Magnetization steps of spins 1/2 on a 10-site fragment of the simple cubic lattice

All 10 sites have spin s = 1/2. H = Σ J Sᵢ·Sⱼ over 12 bonds:
J = 1 on 1–4, 2–4, 3–4, 3–6, 4–5, 4–7, 4–9, 5–8, 6–7, 7–8, 7–10, 9–10
Bound the lowest energy E(S) of each total spin. With M the total Sᶻ, which M are provably the ground state's in H − hM?

Bounds on E(S) are rounded outwards (lower ones down, upper ones up), and the largest ε is rounded up. Gaps, steps and percentages come from the printed numbers.

The polarized state has E(5) = 12×0.25 = 3. A magnon Σ uᵢS⁻ᵢ lowers this by ε if εuᵢ = Σⱼ J sⱼ(uᵢ − uⱼ). Here Σⱼ J sⱼ is 0.5 on {1,2}, 1 on {3,5,6,8,9,10}, 3 on {4} and 2 on {7}, which leads to ε(ε − 1/2)³(ε − 3/2)²(ε⁴ − (15/2)ε³ + 18ε² − (31/2)ε + 15/4) = 0. The largest ε is the top root of ε⁴ − (15/2)ε³ + 18ε² − (31/2)ε + 15/4, just under 3.6714. Magnons are bosons whose hard cores and SᶻSᶻ repulsion (J > 0) only raise the energy, so E(5 − k) ≥ 3 − 3.6714k, and ε is the saturation field.

For S = 3, split H − (147/83)M into solvable pieces, whose minima add up to a lower bound. S(A) sums the spins on the sites A, and a ⊗ b → c gives the sizes of two spins and of their sum. M′ is a piece's own M:
  S₃·S₆ − M′ is least at 1/2 ⊗ 1/2 → 0: −3/4 − 1×0 = −3/4; likewise S₅·S₈ and S₉·S₁₀
  (34/83) S₆·S₇ − (34/83)M′ is least at 1/2 ⊗ 1/2 → 0: (34/83)×(−3/4) − (34/83)×0 = −51/166; likewise S₇·S₈ and S₇·S₁₀
  (17/83) S₄·S(1,2,3) − (34/83)M′ is least at 1/2 ⊗ 3/2 → 1: (17/83)×(−5/4) − (34/83)×1 = −221/332; likewise S₄·S(1,2,5) and S₄·S(1,2,9)
  (6/83) S₄·S(1,2,3,5) − (15/83)M′ is least at 1/2 ⊗ 2 → 3/2: (6/83)×(−3/2) − (15/83)×(3/2) = −63/166; likewise S₄·S(1,2,3,9) and S₄·S(1,2,5,9)
  (40/83) S₄·S(3,5,7,9) is least at 1/2 ⊗ 2 → 3/2: (40/83)×(−3/2) = −60/83
  (14/83) S₄·S(1,2,3,5,7,9) is least at 1/2 ⊗ 3 → 5/2: (14/83)×(−2) = −28/83
  (10/83) S₇·S(6,8) − (15/83)M′ is least at 1/2 ⊗ 1 → 1/2: (10/83)×(−1) − (15/83)×(1/2) = −35/166; likewise S₇·S(6,10) and S₇·S(8,10)
  (29/83) S₇·S(4,6,8,10) is least at 1/2 ⊗ 2 → 3/2: (29/83)×(−3/2) = −87/166
Bonds in several pieces get their full J: 3×17/83 + 14/83 + 3×6/83 = 1 on 1–4; 40/83 + 17/83 + 14/83 + 2×6/83 = 1 on 3–4; 40/83 + 29/83 + 14/83 = 1 on 4–7; 34/83 + 29/83 + 2×10/83 = 1 on 6–7 (and bonds equivalent by symmetry). The pieces' fields total 3×34/83 + 3×15/83 = 147/83 on 1, 2, 4, 7; 1 + 34/83 + 2×15/83 = 147/83 on 3, 5, 6, 8, 9, 10. The sum is −3×3/4 − 3×51/166 − 3×221/332 − 3×63/166 − 60/83 − 28/83 − 3×35/166 − 87/166 = −1415/166, so at M = S, E(S) ≥ −1415/166 + (147/83)S.

A moment bound minimizes ⟨H⟩ requiring only ⟨O†O⟩ ≥ 0 for spin polynomials O of a given degree (at degree 3, scalars and vectors on connected sites), and that S² acts as S(S+1) in the moments used. From degree 2 it also uses two facts about a sector's lowest state: ⟨[H, Sᵢ·Sⱼ×Sₖ]⟩ = 0, and ⟨[O, [H, O]]⟩ ≥ 0 for O = Σ c Sᵢ·Sⱼ. At S = 3 the sizes are 14 (<0.1 s), 114 (<0.1 s) and 196 (0.1 s) moments. Certified bounds on E(S), with the pieces retuned for each S:
S | multiplets | magnons ≥ | pieces ≥ | degree 1 ≥ | degree 2 ≥ | degree 3 ≥ | trial ≤
4 | 9 | −0.672 | −0.834 | −6.374 | −0.672 | −0.672 | −0.671
3 | 35 | −4.343 | −3.211 | −7.703 | −2.669 | −2.651 | −2.650
2 | 75 | −8.015 | −4.625 | −8.592 | −3.810 | −3.764 | −3.760
1 | 90 | −11.686 | −5.000 | −8.725 | −4.598 | −4.589 | −4.588
0 | 42 | −15.357 | −5.000 | −7.501 | −4.208 | −4.208 | −4.207

Relative to the spectrum's width, about 3 + 4.588 = 7.588, the worst gaps to the trial energies are 147% for magnons (at S = 0), 11% for pieces (at S = 2), 75% for degree 1 (at S = 4), 0.66% for degree 2 (at S = 2) and 0.053% for degree 3.

M = S is lowest wherever its trial energy − hS is below the lower bound − hS′ of every other spin S′. That proves these steps below saturation:
  M = 1 between h = 0 and −3.764 + 4.588 = 0.824
  M = 2 between h = −3.76 + 4.589 = 0.829 and −2.651 + 3.76 = 1.109
  M = 3 between h = −2.65 + 3.764 = 1.114 and −0.672 + 2.65 = 1.978
  M = 4 between h = −0.671 + 2.651 = 1.98 and 3 + 0.671 = 3.671
The widest of these, at 4/5 of the full M, spans 46% of the saturation field. With the upper and lower bounds swapped, the same test shows that S = 0 is never lowest at any h ≥ 0. The graph is bipartite, so Lieb–Mattis gives S = 1 at h = 0 without any numerics.